Lowest level of a quantum-well structure with 250 meV barriers

In this cross-section the outer rectangles reach to infinity. The inner columns are 6, 4 and 6 nm wide, and the inner row is 6 nm high.

  1   [2]   3    4    5
 [6]  [7]  [8]  [9]  10
 11   12   13  [14]  15

Brackets mark the well material, with V = 0 and effective mass m = 0.045. Elsewhere V = 250 meV and m = 0.08. Bound the lowest level E of −∇·c∇ + V in the plane, where c = (38.1/m) meV·nm², and its binding energy below the continuum of the quantum wells. Then bound the probabilities of some well-occupied rectangles.

Bounds, including those on the binding energy and probabilities, are rounded outwards (lower ones down, upper ones up). Gaps, binding energies and the probabilities' ranges come from the printed bounds.

In meV and nm, c = 846.7 in the well and 476.3 outside. Motion along any one column or row costs at least that line's one-dimensional lowest level ε.

line | well widths | ε ≥
column 1, 6, 11 | 6 nm | 71.3
column 2, 7, 12 | unbounded | 0
column 3, 8, 13 | 6 nm | 71.3
column 4, 9, 14 | unbounded | 0
column 5, 10, 15 | no well | 250
row 1, 2, 3, 4, 5 | 6 nm | 71.3
row 6, 7, 8, 9, 10 | unbounded | 0
row 11, 12, 13, 14, 15 | 6 nm | 71.3

The outermost lines put the continuum's edge between 71.323 and 71.324. With ε as the potential along the other axis, and the smaller c throughout, the adiabatic bound is E ≥ 30.8 by columns and 34.2 by rows. Hard walls around a 6 nm strip give E ≤ 846.7×π²/36 ≤ 232.2, too high to show binding.

Hersch's method gives each shared border its own number p, and adds p∫ψ² over that border to the energy on one side and −p∫ψ² on the other, which changes nothing in total. Each rectangle then separates into intervals with these Robin coefficients at their ends (c∂ψ/∂n + pψ = 0), and E is at least the lowest rectangle's level. The table gives each interval's two coefficients and its ground state, with rounded constants and coordinates measured within the rectangle, and adds up the exact levels, each rounded down.

rectangle | x ends: ground state | y ends: ground state | level ≥
1 | (open, −230): exp(0.483x) | (−190, open): exp(−0.399y) | 250 − 111.1 − 75.9 = 63.0
2 | (230, 250): cos(0.270x − 0.79) | (−70, open): exp(−0.0827y) | 61.6 − 5.8 = 55.8
3 | (−250, 20): cosh(0.537(4−x) + 0.078) | (−160, open): exp(−0.336y) | 250 − 137.5 − 53.8 = 58.7
4 | (−20, 220): sin(0.163(6−x) + 0.34) | (−310, open): exp(−0.651y) | 250 + 12.6 − 201.8 = 60.8
5 | (−220, open): exp(−0.462x) | (−200, open): exp(−0.420y) | 250 − 101.7 − 84.0 = 64.3
6 | (open, −60): exp(0.0709x) | (300, 190): cos(0.269y − 0.92) | −4.3 + 61.3 = 57.0
7 | (60, 20): cos(0.121x − 0.53) | (310, 70): sin(0.227y + 0.56) | 12.3 + 43.7 = 56.0
8 | (−20, 60): cos(0.0976x + 0.24) | (210, 160): cos(0.243y − 0.80) | 8.0 + 49.9 = 57.9
9 | (−60, 320): sin(0.122(6−x) + 0.31) | (70, 310): sin(0.227(6−y) + 0.56) | 12.6 + 43.7 = 56.3
10 | (−320, open): exp(−0.672x) | (20, 200): sin(0.215(6−y) + 0.47) | 250 − 215.1 + 22.0 = 56.9
11 | (open, −30): exp(0.0630x) | (open, −300): exp(0.630y) | 250 − 1.9 − 189.0 = 59.1
12 | (30, 30): cos(0.140x − 0.42) | (open, −310): exp(0.651y) | 250 + 9.4 − 201.8 = 57.6
13 | (−30, −200): cosh(0.451x − 0.14) | (open, −210): exp(0.441y) | 250 − 97.0 − 92.6 = 60.4
14 | (200, 300): cos(0.272x − 0.72) | (open, −70): exp(0.0827y) | 62.6 − 5.8 = 56.8
15 | (−300, open): exp(−0.630x) | (open, −20): exp(0.0420y) | 250 − 189.0 − 0.9 = 60.1

Hence E ≥ 55.8, set by rectangle 2. Subdividing tightens this. Each row below uses the optimal p on its grid for the lower bound, and Rayleigh–Ritz with piecewise biquadratic functions for the upper one. Those end in exponential tails.

parts per inner side | per open side | numbers p | lower | upper | gap/binding | time
1 | 1 | 22 | 56.93 | 77.06 | 190% | 10 ms
2 | 2 | 104 | 60.04 | 62.28 | 21% | 20 ms
4 | 4 | 448 | 60.55 | 60.78 | 2.2% | 50 ms
8 | 8 | 1856 | 60.696 | 60.752 | 0.53% | 0.3 s
16 | 17 | 8068 | 60.735 | 60.750 | 0.14% | 1.5 s

It binds by 10.573 to 10.589 meV (the table divides by the first), where the adiabatic bound allows 37.2 and the certificate 15.6.

Add a potential ±v where the ground state has probability P. As a trial state it gives E(±v) ≤ E ± vP, so with E ≤ 60.750, Hersch's lower bounds on E(+v) and E(−v) confine P.

place | v | E(+v) ≥ | E(−v) ≥ | proved range of P | best trial state
7 | 5 | 61.892 | 59.409 | 22.8% to 26.9% | 24.9%
2 | 2 | 61.108 | 60.250 | 17.9% to 25.0% | 21.4%
6 | 2 | 60.978 | 60.384 | 11.4% to 18.3% | 14.8%
8 | 5 | 61.302 | 60.046 | 11.0% to 14.1% | 12.5%
the barrier | 5 | 61.199 | 60.184 | 8.9% to 11.4% | 10.2%